The Ising ferromagnet in a field on a two-dimensional net with coordination 4 and 5, from its Lee–Yang zeros

The infinite net has sites A to E in each cell (r₁,r₂). The bonds are A–B, A–B(−1,0), A–C, A–E(0,−1), B–C(1,0), B–D, B–E(0,−1), C–D, C–D(−1,0), C–E, D–E and their translates, where a bare letter means cell 0. Relative to all spins up, each bond of unlike spins has weight u = e^(−2βJ) = 3/4, and each down spin z = e^(−2βh) = 1/3. Bound p = lim (ln Z)/N per site.

Bounds, including that on the zeros' angle, are rounded outwards (lower ones down, upper ones up). Gaps come from the printed numbers.

By Lee and Yang all zeros lie at z = e^(iθ), so p is the mean of g(x) = ½ ln(4/9 + (1/3)x) over x = 2 − 2cos θ in [0, 4], and g's derivatives alternate in sign. The cluster expansion p = Σ bₖzᵏ gives cₖ = ⟨cos kθ⟩ = −k bₖ, and then ⟨x⟩ = 2 − 2c₁, ⟨x²⟩ = 6 − 8c₁ + 2c₂, and so on.

A cell has three sites of coordination 4 and two sites of coordination 5, eleven bonds, four triangles and two four-rings. Expanding the density of down spins on Weitz's tree of self-avoiding walks gives, per cell of five sites:
5b₁ = 3u⁴ + 2u⁵, so c₁ = −729/2560
5b₂ = 2u⁶ + 8u⁷ − (5/2)u⁸ − 8u⁹ − 2u¹⁰, so c₂ ≈ −0.1841
5b₃ = 2u⁷ + 3u⁸ + 16u⁹ + 3u¹⁰ − 46u¹¹ − 26u¹² + 26u¹³ + 21u¹⁴ + (8/3)u¹⁵, so c₃ ≈ −0.1192
5b₄ = u⁸ + 6u⁹ + 19u¹⁰ + 16u¹¹ + u¹² − 132u¹³ − 186u¹⁴ + 156u¹⁵ + (1203/4)u¹⁶ + 6u¹⁷ − 133u¹⁸ − 52u¹⁹ − 4u²⁰, so c₄ ≈ −0.03172
5b₅ = 13u¹⁰ + 16u¹¹ + 56u¹² + 14u¹³ − 160u¹⁴ − 328u¹⁵ − 583u¹⁶ + 416u¹⁷ + 2028u¹⁸ + 534u¹⁹ − (9622/5)u²⁰ − 1184u²¹ + 447u²² + 526u²³ + 124u²⁴ + (32/5)u²⁵, so c₅ ≈ 0.03312
5b₆ = 3u¹⁰ + 8u¹¹ + 47u¹² + 72u¹³ + 34u¹⁴ − 34u¹⁵ − (1559/2)u¹⁶ − 1340u¹⁷ − (1831/3)u¹⁸ + 1802u¹⁹ + (16037/2)u²⁰ + (16352/3)u²¹ − 12722u²² − 15142u²³ + (16112/3)u²⁴ + 12796u²⁵ + 2458u²⁶ − (9974/3)u²⁷ − (3619/2)u²⁸ − 288u²⁹ − (32/3)u³⁰, so c₆ ≈ 0.06592
The next cₖ are about 0.0621, 0.0282, −0.0107, −0.0387.

For k = 0, 1, …, the moments mₖ = ⟨xᵏ⟩ begin 1, 3289/1280, 5183853/655360, then about 26.5723, 93.4285, 337.448. The means of (4 − x)xᵏ begin 1831/1280, 1552019/655360, then about 5.06747, 12.8606, 36.2661. These means, and the rules and series below, use the unrounded cₖ.

A Gauss, Radau or Lobatto rule replaces the spectrum by a few weighted nodes with the same moments up to order K, fixing none, one or both ends of x's range as nodes. The others are the roots of a polynomial that is orthogonal under the weight which vanishes at those ends. The rule integrates a Hermite interpolant of g, whose remainder has one sign, so rules with a node at 0 give lower bounds and the others upper bounds.
K = 1: Lobatto gives 0.3576 g(0) + 0.6424 g(4) ≈ −0.1450 + 0.1848, so p ≥ 0.039.
   Gauss gives g(2.570), so p ≤ 0.132.
K = 2: Radau gives 0.1653 g(0) + 0.834709 g(3.07836) ≈ −0.06702 + 0.16095, so p ≥ 0.093.
   Radau gives 0.6101 g(1.656) + 0.3899 g(4) ≈ −0.0011 + 0.1122, so p ≤ 0.112.
K = 3: Lobatto gives 0.080934 g(0) + 0.59496 g(2.1398) + 0.3241 g(4) ≈ −0.03282 + 0.04356 + 0.09324, so p ≥ 0.1039.
   Gauss, from the roots of x² − 4.7784x + 4.3682, gives 0.42210 g(1.2316) + 0.57790 g(3.5468) ≈ −0.03307 + 0.14059, so p ≤ 0.1076.
K = 4: Radau, from the roots of x² − 5.23227x + 5.76551, gives 0.040058 g(0) + 0.4519551 g(1.577553) + 0.50799 g(3.6547) ≈ −0.016242 − 0.006814 + 0.129139, so p ≥ 0.10608.
   Radau, from the roots of x² − 3.89867x + 2.91186, gives 0.3134695 g(1.00697) + 0.4441441 g(2.89170) + 0.2423864 g(4) ≈ −0.03892 + 0.07604 + 0.06973, so p ≤ 0.10685.

Gaps are relative to the last row's midpoint, p ≈ 0.107, and K = 9 is skipped.
K | p ≥ | p ≤ | gap/p
5 | 0.10653 | 0.10672 | 0.18%
6 | 0.106642 | 0.106681 | 0.036%
7 | 0.1066654 | 0.1066744 | 0.0084%
8 | 0.1066708 | 0.1066729 | 0.0020%
10 | 0.10667235 | 0.10667247 | 0.00011%
These rules and 10 exact moments took 3 s. The cluster expansion begins with about 0.09492 + 0.01023 + 0.001472 + 9.789×10⁻⁵ ≈ 0.1067. Over a range of z, K = 8 gives:
z | p ≥ | p ≤
1/10 | 0.029437 | 0.029438
1/4 | 0.077586 | 0.077587
1/3 | 0.106670 | 0.106673
1/2 | 0.170363 | 0.170412
3/4 | 0.27929 | 0.28008
9/10 | 0.3496 | 0.3524

The magnetization is M = ⟨(8/9)/(4/9 + (1/3)x)⟩. That function's derivatives have the opposite signs, so the K = 10 rules swap sides and give 0.7601470 ≤ M ≤ 0.7601494. The lowest node of the upper rule for p, x = 0.6374, proves that zeros come within 0.822 radians of z = 1.